Randomly cut springs in a harmonic stacked triangular lattice: the zero-point energy

Atoms of mass 1 on the infinite stacked triangular lattice (triangular layers directly above one another) have one displacement x each. A site has 6 in-plane bonds and 2 interlayer bonds. A bond costs ½K(x_i − x_j)², with K = 2 (in-plane) and 1 (interlayer). Independently, with probability 1/5, each in-plane bond is removed.
Bound the quantum ground-state energy per atom, e, with ħ = 1.

Bounds and ranges, including those in percent, are rounded outwards (lower ends down, upper ends up). Gaps and other percentages come from the printed bounds.

Let ξ = 1 or 0 be the factor on an in-plane bond's stiffness, so that ξ_k = ⟨ξᵏ⟩ = 0.8 for every k ≥ 1. With D the force-constant matrix in mass-weighted coordinates, e = ½ tr √D per atom. This is 1.82808 to 1.82813 if every ξ = 1, and 0.63578 to 0.63708 if every ξ = 0. It is jointly concave in the ξ's and, as a trace norm, jointly convex in their square roots. By Jensen's inequality, the uniform crystal with ξ = 0.8 gives e ≤ 1.666, and that with ξ = 0.64 = ⟨√ξ⟩² gives e ≥ 1.522. Raising one ξ lowers D^(−1/2), and with it the slope of e in any other, so e is also concave in the probability. Two pure domains thus give e ≥ 4/5 × 1.82808 + 1/5 × 0.63578 ≥ 1.589.

At most μ₀ = 1 mode per atom can have ω > 0. The moments μ_k = tr Dᵏ per atom are sums over closed walks on the springs. Staying on one has the weight K(1/m_i + 1/m_j), and stepping to another at the same atom ±K/m. Using one in-plane bond j times brings a factor ξ_j:
μ₁ = 2 + 12ξ₁ = 11.6
μ₂ = 6 + 48ξ₁ + 48ξ₂ + 120ξ₁² = 159.6
μ₃ = 20 + 216ξ₁ + 288ξ₂ + 720ξ₁² + 192ξ₃ + 1440ξ₁ξ₂ + 864ξ₁³ = 2401.568
μ₄ = 70 + 960ξ₁ + 1536ξ₂ + 4512ξ₁² + 1536ξ₃ + 11520ξ₁ξ₂ + 6912ξ₁³ + 768ξ₄ + 7680ξ₁ξ₃ + 4320ξ₂² + 22464ξ₁²ξ₂ + 3072ξ₁⁴ = 38149.2832

Now 2e sums ω over the modes, and μ_k sums ω²ᵏ. By Hölder's inequality, e ≤ ½√(μ₀μ₁) ≤ 1.7030 and e ≥ ½√(μ₁³/μ₂) ≥ 1.5636. Polynomials that are nonnegative for ω ≥ 0 and have no odd power beyond ω, summed over the modes, do better:
(ω − 3)²(ω − 4)²(ω² + 14ω + 61) = ω⁶ − 62ω⁴ + 2245ω² − 8232ω + 8784 ≥ 0, so 16464e ≤ 8784μ₀ + 2245μ₁ − 62μ₂ + μ₃, or e ≤ 1.6602.
ω(ω − 3)²(ω − 4)²(61ω³ + 854ω² + 4309ω + 8232) = 61ω⁸ − 3194ω⁶ + 64621ω⁴ − 762480ω² + 1185408ω ≥ 0, so 2370816e ≥ 762480μ₁ − 64621μ₂ + 3194μ₃ − 61μ₄, or e ≥ 1.6343.

Such polynomials with n double roots need the moments up to μ_2n, and the best roots are Gauss nodes. The moments are exact, from an expansion in the fluctuations of ξ with the listed number of terms.
n | μ_2n/μ_(2n−1) | terms | e ≥ | e ≤ | gap/upper bound | seconds from n − 1 to n
2 | 15.9 | 272 | 1.6355 | 1.6581 | 1.4% | 0.004
3 | 16.9 | 3426 | 1.6474 | 1.6540 | 0.40% | 0.01
4 | 17.5 | 41425 | 1.65052 | 1.65310 | 0.16% | 0.1
5 | 17.9 | 492043 | 1.65158 | 1.65281 | 0.074% | 3
In all, 1.65158 ≤ e ≤ 1.65281.

The random mixture lies 3.87% to 3.98% above two pure domains. At other probabilities, with n = 4:
probability | μ₁ | μ₂ | e ≥ | e ≤ | excess over domains
0.1 | 12.8 | 189.6 | 1.74066 | 1.74298 | 1.8% to 2.0%
0.25 | 11 | 145.5 | 1.60359 | 1.60635 | 4.7% to 5.0%
0.5 | 8 | 84 | 1.3456 | 1.3502 | 9.1% to 9.7%
0.75 | 5 | 37.5 | 1.0322 | 1.0420 | 10.4% to 11.6%
0.9 | 3.2 | 16.8 | 0.8027 | 0.8189 | 6.1% to 8.5%